Weighted clusters for the spin-1/2 ring-exchange model on a modulated checkerboard lattice, J = (0.3, 0.8, 1, 0.5), K = 0.3

Spins 1/2 sit on an infinite checkerboard lattice with a periodic pattern of couplings. Its 2D cell has two sites (A, B), and A(0,1) is A shifted by (0,1) cells. Each cell's six bonds form four symmetry classes:
class 1, J₁ = 0.3: A–A(0,1) (making chains)
class 2, J₂ = 0.8: A–B(0,−1), A–B(1,−1) (making chains)
class 3, J₃ = 1: A–B, A–B(1,0) (making chains)
class 4, J₄ = 0.5: B–B(1,0) (making chains)
H = Σ J Sᵢ·Sⱼ + K Σ R counts each bond once, with K = 0.3 and ħ = 1. Each cell has a term R on the ring A–B(1,−1)–A(1,0)–B(1,0). It is the cyclic permutation of the four spins plus its inverse. Bound the ground-state energy per site, e.

Bounds are rounded outwards (lower ones down, upper ones up). Unless stated otherwise, gaps and percentages come from the printed numbers.

Let c₁, c₂, c₃, c₄ be the means of ⟨S·S⟩ over each class and r that of ⟨R⟩ over the rings. Then e = 0.15 c₁ + 0.8 c₂ + c₃ + 0.25 c₄ + 0.15 r. One bond has S·S = −3/4, 1/4 at total spin 0, 1, with levels −0.225, 0.075 in class 1; −0.6, 0.2 in class 2; −0.75, 0.25 in class 3; −0.375, 0.125 in class 4. R lies between −2 and 2. Term by term, e ≥ −(1/2) × 0.225 − (3/2) × 0.6 − 0.75 − (1/2) × 0.375 = −1.9500.

Any state bounds e from above. These repeat a unit along the given cell vectors, perhaps with commuting or disjoint gates on top, so that interval arithmetic can evaluate them on the infinite lattice.
optimized unit | repeated by | e ≤
two unentangled spins | (1,0) (0,1) | −0.35 + 10⁻⁶
one 16-site cluster | (3,−2) (1,2) | −0.4913
one 16-site cluster joined by three 4-site gates | (2,2) (2,−2) | −0.5127

For Anderson's cluster bound, spread one cell's total couplings, 0.3 for c₁, 1.6 for c₂, 2 for c₃, 0.5 for c₄ and 0.3 for r, over the matching terms in a cluster, to make an operator W. Averaged over its symmetry copies, ⟨W⟩ = 2e in the ground state, so e ≥ λ/2 for its lowest eigenvalue λ. The weights can be tuned, and other terms added with weights that cancel over equivalent places, since neither changes that average. These are five of 35 clusters tried with tuned weights, each the best trade-off of bound and simplicity in its size range, except IV, picked as a weaker contrast:
I, A with five of its six neighbours and two further sites: A, A(0,−1), B(0,−1), B(1,−1), B, B(1,0), A(1,0), A(−1,0)
II, a class-2 bond with seven of its eight neighbours and one further site: A, B(0,−1), A(0,−1), B(1,−1), B, B(1,0), A(0,1), A(−1,0), A(−1,−1), A(1,0)
III, A with its six neighbours and six further sites: A, A(0,−1), A(0,1), B(0,−1), B(1,−1), B, B(1,0), A(1,0), A(−1,0), A(1,−1), A(−1,−1), B(0,−2), B(1,−2)
IV, a triangle with nine of its ten neighbours and one further site: B, A(0,1), B(1,0), A(0,2), B(0,1), B(1,1), A(1,1), A(−1,1), A(1,0), A(−1,0), B(−1,0), B(2,0), A(0,3)
V, a class-4 bond with its eight neighbours and four further sites: B, B(1,0), A, A(0,1), A(1,0), A(−1,0), A(1,1), A(−1,1), B(−1,0), B(2,0), B(0,−1), B(1,−1), A(1,2), A(−1,2)

The table has certified lower bounds on e, with the number of free weights in brackets. The gap is from a row's best bound to the best trial state's energy, relative to 0.5502, that state's depth below the infinite-temperature energy 0.0375.
cluster | sites | bonds by class | equal weights | tuned weights | added pair terms | added four-site terms | gap | seconds
I | 8 | 1+4+6+2 | −0.7234 | −0.6667 (4) | none free | −0.6657 (5) | 28% | 0.2
II | 10 | 3+6+7+2 | −0.7298 | −0.6580 (15) | −0.6537 (29) | not run | 26% | 0.6
III | 13 | 4+10+8+3 | −0.7199 | −0.6219 (12) | −0.6185 (23) | not run | 19% | 2
IV | 13 | 4+8+8+4 | −0.7485 | −0.6712 (10) | −0.6629 (17) | not run | 27% | 2
V | 14 | 5+10+6+4 | −0.7581 | −0.6642 (10) | −0.6478 (24) | not run | 25% | 4
On III, tuned weights close 47% of the gap from −0.7199 and added pair terms 1.6%. The 13 sites of III beat the 14 of V by 0.0293.

Number the sites of III from 1 to 13. Each row's terms share its weight evenly.
for | terms | equal weight | mean in a ground state of that W | tuned weight
c₁ | 1–2 | 0.075 | −0.260 | 0.24
c₁ | 1–3 | 0.075 | 0.072 | 0.09
c₁ | 8–10, 9–11 | 0.15 | −0.144 | −0.03
c₂ | 1–4, 1–5 | 0.32 | 0.013 | 0.76
c₂ | 2–12, 2–13 | 0.32 | −0.114 | 0.31
c₂ | 3–6, 3–7 | 0.32 | −0.162 | 0.17
c₂ | 4–9, 5–8 | 0.32 | −0.064 | 0.33
c₂ | 10–13, 11–12 | 0.32 | −0.262 | 0.03
c₃ | 1–6, 1–7 | 0.5 | −0.298 | 0.57
c₃ | 2–4, 2–5 | 0.5 | −0.228 | 0.9
c₃ | 4–11, 5–10 | 0.5 | −0.447 | 0.38
c₃ | 6–9, 7–8 | 0.5 | −0.537 | 0.15
c₄ | 4–5 | 1/6 | −0.138 | 0.38
c₄ | 6–7 | 1/6 | 0.011 | 0.14
c₄ | 12–13 | 1/6 | −0.479 | −0.02
r | 1–5–8–7, 9–4–1–6 | 0.15 | −1.232 | 0.17
r | 2–13–10–5, 11–12–2–4 | 0.15 | −1.165 | 0.13
Equal weights let c₃ be −0.537 on 6–9 but −0.228 on the equivalent 2–4. Tuning gives these two terms the weights 0.075 and 0.45, and both means become −0.270 in a mixture of the tuned W's lowest states. For total Sᶻ = 1/2, 3/2, 5/2, 7/2, 9/2, W's lowest levels are −1.2440, −1.2440, −1.2271, −1.0907, −0.8785, and no other sector goes below the least of them. With these rounded weights, interval Cholesky factorization proves W ≥ −1.2440, so e ≥ −0.6220. The table's −0.6219 comes from a separate certificate, with the weights tuned to seven decimals.

That optimum still tells apart operators that the lattice makes equivalent. Added terms equalize the sets (a), (b) and (c) in turn, each the best of up to four tried, using four of the eleven further free weights.
set | added terms | mean just before its turn | weight
(a) | S·S on 2–6, 2–7 | −0.021 | 0.078
(a) | S·S on 6–11, 7–10 | −0.073 | −0.078
(b) | S·S on 1–12, 1–13 | −0.030 | 0.054
(b) | S·S on 3–4, 3–5 | −0.040 | 0.003
(b) | S·S on 8–13, 9–12 | −0.090 | −0.057
(c) | S·S on 4–10, 5–11 | −0.038 | 0.055
(c) | S·S on 6–8, 7–9 | −0.074 | −0.055
The 17 earlier weights are now 0.242, 0.074, −0.016, 0.765, 0.287, 0.147, 0.367, 0.034, 0.595, 0.848, 0.413, 0.144, 0.394, 0.13, −0.024, 0.171, 0.129. With this rounding, W ≥ −1.2390, so e ≥ −0.6195, a gain of 0.0025. With unrounded weights, the three steps bring 47%, 32% and 21% of the gain. The table's −0.6185 comes from a separate certificate, with all 23 free weights tuned to seven decimals.

The best lower bound is the table's entry for III with added pair terms, whose certificate isn't printed. So −0.6185 ≤ e ≤ −0.5127, which is 0.1627 to 0.2685 below the unentangled state's −0.35. Diagonalizing 20 sites with periods (3,−1) (1,3) gives an uncertified −0.5465.
uncertified mean | optimum of cluster III | best trial state | difference × coefficient in e
c₁ | −0.0043 | 0.1438 | 0.0222
c₂ | −0.1898 | −0.2078 | −0.0144
c₃ | −0.2676 | −0.3278 | −0.0602
c₄ | −0.0630 | 0.1019 | 0.0412
r | −1.2176 | −0.4377 | 0.1170
The last column adds up to 0.1058, which is cluster III's gap.

Retuning cluster III, without added terms, at other values of K gives these bounds, beside some of its uncertified means:
K | e ≥ | r
−0.3 | −0.6805 | 1.05
−0.1 | −0.5901 | 0.73
0.1 | −0.5443 | 0.13
0.5 | −0.7485 | −1.30
0.7 | −0.8806 | −1.34
1.1 | −1.1516 | −1.37
Used as a trial state at another K, the original ground state has energy e + (0.5 r)(K − 0.3), which can't be below that row's bound. Since e ≤ −0.5127, K = 1.1 gives r ≥ (−1.1516 + 0.5127)/0.4 ≥ −1.598 and K = 0.1 gives r ≤ (−0.5443 + 0.5127)/(−0.1) ≤ 0.316.